First hole band in a continuum model of alternately twisted trilayer MoS₂ at 2°, with a 5 meV bias

Take a moiré period of 9.1 nm and a mass of 0.55 mₑ, rounded so that a wave p = (h, j), in reciprocal vectors 60° apart, costs 44|p|² = 44(h² + hj + j²) meV. Summing over g = (1, 0), (−1, 1), (0, −1), and with illustrative couplings, one valley's holes see −30 Σ cos(g·r + 145°) + 2.5 in layer 1, −60 Σ cos(g·r − 145°) in layer 2 and −30 Σ cos(g·r + 145°) − 2.5 in layer 3. Tunnelling out of layer 2 multiplies by −24 Σ exp(iq·r), over q = (−1/3, −1/3), (2/3, −1/3), (−1/3, 2/3). Bloch vector k has p = k + G + K in layers 1 and 3 and k + G − K in layer 2, with K = (1/3, 1/3). G is any reciprocal vector. With bands E₁(k) ≤ E₂(k) ≤ …, bound the first one's width W and the gap Δ = min E₂ − max E₁, and test whether the band is topological.

Bounds not marked as approximate are rounded outwards (lower ones down, upper ones up), scaled squared distances up and margins down. Percentages and bounds on W and Δ come from the printed numbers.

The potential is at least −163.2 and the tunnelling at most 101.9 in norm, so H ≥ 44|p|² − 265.1. Using that on the waves beyond a cutoff, in the Schur complement, gives a lower matrix to set against Ritz's. At Γ and ±K, combine each wave with its turns by 120°, which takes (1, 0) to (−1, 1), and by 240°, weighted by 1, ωᵐ and ω²ᵐ, with ω = exp(2πi/3). H conserves this rotation index m, and the waves with |p|² ≤ 1/3 give these small matrices:

k | m | layer: diagonal entry | size of coupling | lowest level ≤ | with more waves
Γ | 0 | 1: 44/3 + 2.5 − 30 cos 145° ≈ 41.741; 2: 44/3 − 60 cos 145° ≈ 63.816; 3: 44/3 − 2.5 − 30 cos 145° ≈ 36.741 | 48, 48 | −17.521 | [−33.434, −33.433]
Γ | 1 | 1: 44/3 + 2.5 − 30 cos 265° ≈ 19.7813; 2: 44/3 − 60 cos 265° ≈ 19.8960; 3: 44/3 − 2.5 − 30 cos 265° ≈ 14.7813 | 24, 24 | −15.476 | [−44.227, −44.226]
Γ | 2 | 1: 44/3 + 2.5 − 30 cos 25° ≈ −10.0226; 2: 44/3 − 60 cos 25° ≈ −39.7118; 3: 44/3 − 2.5 − 30 cos 25° ≈ −15.0226 | 24, 24 | −62.718 | [−90.453, −90.452]
K | 0 | 1: 44/3 + 2.5 − 30 cos 145° ≈ 41.741; 2: 0; 3: 44/3 − 2.5 − 30 cos 145° ≈ 36.741 | 24√3, 24√3 | −42.381 | [−90.738, −90.737]
K | 1 | 1: 44/3 + 2.5 − 30 cos 25° ≈ −10.0226; 3: 44/3 − 2.5 − 30 cos 25° ≈ −15.0226 | 0 | −15.022 | [−42.561, −42.560]
K | 2 | 1: 44/3 + 2.5 − 30 cos 265° ≈ 19.7813; 3: 44/3 − 2.5 − 30 cos 265° ≈ 14.7813 | 0 | 14.782 | [−39.964, −39.963]
−K | 0 | 1: 2.5; 2: 44/3 − 60 cos 145° ≈ 63.816; 3: −2.5 | 24√3, 24√3 | −35.112 | [−52.677, −52.676]
−K | 1 | 2: 44/3 − 60 cos 25° ≈ −39.7118 | – | −39.711 | [−90.225, −90.224]
−K | 2 | 2: 44/3 − 60 cos 265° ≈ 19.89601 | – | 19.897 | [−35.070, −35.069]

In the whole zone |k| ≤ 1/√3, and one lower matrix serves for all levels below −41 if the omitted waves lie higher:

waves | omitted waves at least | upper − lower for E₁ and E₂ at the corners
36 | 44(√(13/3) − 1/√3)² − 265.1 ≈ −166 | no bound
63 | 44(√(19/3) − 1/√3)² − 265.1 ≈ −100 | no bound
108 | 44(√(31/3) − 1/√3)² − 265.1 ≈ 41 | up to about 0.37
162 | 44(√(49/3) − 1/√3)² − 265.1 ≈ 263 | up to about 0.0027
270 | 44(√(76/3) − 1/√3)² − 265.1 ≈ 609 | up to about 3.4×10⁻⁶

The rotations and a mirror with complex conjugation leave 1/6 of the zone, a triangle with corners Γ = (0, 0), K′ = (2/3, −1/3) and K = (1/3, 1/3) (K′ is equivalent to −K). Cut it into cells, and let μ ≤ E₁ be the lower matrix's least eigenvalue. For any point c, μ − 44|k − c|² is concave in k, so its least value at the corners bounds the whole cell. With rounded entries, four triangles give E₁ ≥ −93.380:

corners | μ there | c | 44 × squared distance to c | least difference
Γ, (1/3, −1/6), (1/6, 1/6) | −90.453, −90.386, −90.557 | (0.16, 0.01) | 1.202, 1.348, 1.128 | −91.734
(1/6, 1/6), (1/3, −1/6), K | −90.557, −90.386, −90.738 | (0.33, 0.09) | 0.882, 2.862, 2.642 | −93.380
(1/3, −1/6), (1/2, 0), K | −90.386, −90.483, −90.738 | (0.33, 0.09) | 2.862, 0.955, 2.642 | −93.380
(1/3, −1/6), K′, (1/2, 0) | −90.386, −90.225, −90.483 | (0.49, −0.15) | 1.208, 1.428, 1.061 | −91.653

From above, freeze each cell's lowest state at its centre. Its energy is convex in k, so the corners prove E₁ ≤ −87.419:

corners | frozen state's energy there
Γ, (1/3, −1/6), (1/6, 1/6) | −89.224, −89.192, −89.296
(1/6, 1/6), (1/3, −1/6), K | −90.172, −87.468, −87.966
(1/3, −1/6), (1/2, 0), K | −87.419, −90.087, −88.013
(1/3, −1/6), K′, (1/2, 0) | −89.133, −88.934, −89.193

E₂ is bounded from below like E₁, after adding to the lower matrix a large multiple of the projector on the centre's lowest state, which has rank one. Conversely, E₁ ≤ −90.73782 at K, E₁ ≥ −90.22450 at K′ and E₂ ≤ −52.67622 at K′, so Δ ≤ 37.54828 and W ≥ 0.51332. The slack is the distance to that, as a share of it. Now bisect the worst cell repeatedly, each half keeping its parent's bound if that is better. Here the corner values and distances aren't rounded.

triangles, at most | min E₁ ≥ | max E₁ ≤ | min E₂ ≥ | W ≤ | slack | time
4 | −93.315 | −87.419 | −52.890 | 5.896 | 1049% | 2.0 s
16 | −91.341 | −89.516 | −52.677 | 1.825 | 256% | 8.3 s
64 | −90.749 | −90.186 | −52.677 | 0.563 | 9.7% | 20 s
256 | −90.73783 | −90.22449 | −52.67629 | 0.51334 | 0.0039% | 69 s

So 0.51332 ≤ W ≤ 0.51334 and 37.54820 ≤ Δ ≤ 37.54828 meV. The band is isolated, with Δ/W ≥ 73, and has m = 2, 0 and 1 at Γ, K and −K. Up to sign, their sum is the Chern number modulo 3, so that is a multiple of 3, perhaps zero.

As the bias (half of which is added to layer 1, and half taken from the last layer) varies from its 5 meV, these are the lowest state's m and the least margin by which it lies below the next:

bias | Γ | K | −K
0 | 2, by 46 | 0, by 48 | 1, by 37
5 | 2, by 46 | 0, by 48 | 1, by 37
15 | 2, by 45 | 0, by 45 | 1, by 36
40 | 2, by 37 | 0, by 36 | 1, by 30
80 | 2, by 20 | 0, by 18 | 1, by 14